A four-state model of the electron repulsion of H₂CNF, bounded by hand

H₂CNF has a symmetric H₂C–N unit in the yz plane, with z pointing from C to N, and F turned about z by τ from the +y side. It has C–H = 1.10 Å, C–N = 1.27 Å, N–F = 1.39 Å, ∠HCN = 119°, ∠CNF = 109° and τ = 0°. Take the Coulomb Hamiltonian Ĥ of 8 electrons (16 more are frozen) in 8 orbitals: 1a″² 9a′² 10a′² 2a″² of Hartree–Fock (RHF) in cc-pVDZ, and the span of their 4 most occupied MP2 natural virtuals. A is the electron repulsion, Σ1/r_ij over pairs of the 8 active electrons (in Eh).

Keep only the RHF determinant Φ and the normalized parts 2a″² → 3a″² of ĤΦ, 2a″ → 3a″ of AΦ and 10a′ 2a″ → 3a″ 12a′ of ĤΦ. In that order, rounding defines a finite model. With rows separated by semicolons, the energy above Φ's, in 0.01 Eh, is
H = [0, 14, 0, 14; 14, 76, −1, 13; 0, −1, 49, 3; 14, 13, 3, 165],
and A = 11.5723 + 0.01B, with
B = [0, 14, 51, 14; 14, 7, 50, 13; 51, 50, 15, 48; 14, 13, 48, 16].
Enclose ⟨B⟩ in the lowest eigenvector ψ of H, whose eigenvalue is E₀. Bounds are rounded outwards.

The bounds on s² and 2sΔ, and the second proof's energy U, are rounded up before they are used. Widths and the percentage come from the printed numbers.

Without its first row and column, H has Gershgorin discs that start at 76 − 1 − 13 = 62, 49 − 1 − 3 = 45 and 165 − 13 − 3 = 149. By interlacing, its second eigenvalue is at least β = 45. The discs of B give −134 ≤ B ≤ 164. A trial vector with mean energy U and variance σ² is within an angle of ψ whose sine s obeys s² ≤ σ²/(σ² + (β − U)²). If B has mean b and variance Δ² in it, splitting ψ along and across it gives b − 2sΔ − s²(b + 134) ≤ ⟨B⟩ ≤ b + 2sΔ + s²(164 − b).

Φ itself has U = b = 0, σ² = 14² + 14² = 392 and Δ² = 14² + 51² + 14² = 2993. So s² ≤ 392/(392 + 45²) ≈ 0.163, 2sΔ ≤ 44.2, and ⟨B⟩ lies in [−67, 71].

First-order perturbation theory gives (1, −14/76, 0/49, −14/165), and 20 times that rounds to v = (20, −4, 0, −2). Then v·v = 420, Hv = (−84, −50, −2, −102) and Bv = (−84, 226, 724, 196), so U = −1276/420 ≈ −3.0381, σ² = 19964/420 − U² ≈ 38.303, b = −2976/420 ≈ −7.086 and Δ² = 620724/420 − b² ≈ 1428. So s² ≤ 38.303/(38.303 + 48.038²) ≈ 0.0164, 2sΔ ≤ 9.68, and ⟨B⟩ lies in [−19, 6].

Correcting each entry but the first by its residual over H_ii − U gives (20, −4 + 62.2/79, 2/52, −2 + 108.1/168), and 5 times that rounds to v = (100, −16, 0, −7). Then v·v = 10305, Hv = (−322, 93, −5, 37) and Bv = (−322, 1197, 3964, 1080), so U = −33947/10305 ≈ −3.294226, σ² = 113727/10305 − U² ≈ 0.18417, b = −58912/10305 ≈ −5.717 and Δ² = 18416189/10305 − b² ≈ 1754. So s² ≤ 0.18417/(0.18417 + 48.294²) ≈ 7.90×10⁻⁵, 2sΔ ≤ 0.745, and ⟨B⟩ lies in [−6.5, −4.9].

A second proof needs no gap. If H + λB − L is positive, its mean in ψ gives λ⟨B⟩ ≥ L − E₀ ≥ L − U, with U = −3.2942 from the last v. Each L is just under the lowest eigenvalue of H + λB, found numerically, at the best of 12 round λ of each sign. For λ = 0.01 and L = −3.357 that matrix is [3.357, 14.14, 0.51, 14.14; 14.14, 79.427, −0.5, 13.13; 0.51, −0.5, 52.507, 3.48; 14.14, 13.13, 3.48, 168.517]. Eliminating from the last row up, exactly but shown rounded, leaves [2.17053, 13.03828, 0.218; 13.03828, 78.40398, −0.77114; 0.218, −0.77114, 52.43514], then [2.16963, 13.04149; 13.04149, 78.39264], and finally 2.16963 − 13.04149²/78.39264 ≈ 3×10⁻⁵. All pivots are positive, so ⟨B⟩ ≥ (−3.357 + 3.2942)/0.01 = −6.28.

For λ = −0.01 and L = −3.2418 that matrix is [3.2418, 13.86, −0.51, 13.86; 13.86, 79.1718, −1.5, 12.87; −0.51, −1.5, 52.0918, 2.52; 13.86, 12.87, 2.52, 168.0818]. Eliminating from the last row up, exactly but shown rounded, leaves [2.09891, 12.79874, −0.7178; 12.79874, 78.18635, −1.69296; −0.7178, −1.69296, 52.05402], then [2.08901, 12.7754; 12.7754, 78.13129], and finally 2.08901 − 12.7754²/78.13129 ≈ 8×10⁻⁵. All pivots are positive, so ⟨B⟩ ≤ (−3.2418 + 3.2942)/(−0.01) = −5.24.

The second proof's interval is 1.5 times narrower than the first proof's best. Together they put ⟨B⟩ in [−6.28, −5.24], and this model's ⟨A⟩ in [11.5095, 11.5199] Eh. Diagonalization (uncertified) gives E₀ = −3.2963, a second eigenvalue of 48.9 against β = 45, and ⟨B⟩ = −5.765, of whose size the width is 18%. With all ¹A′ states of these orbitals, ⟨A⟩ would be 11.452; the bounds cover neither the truncation nor the rounding.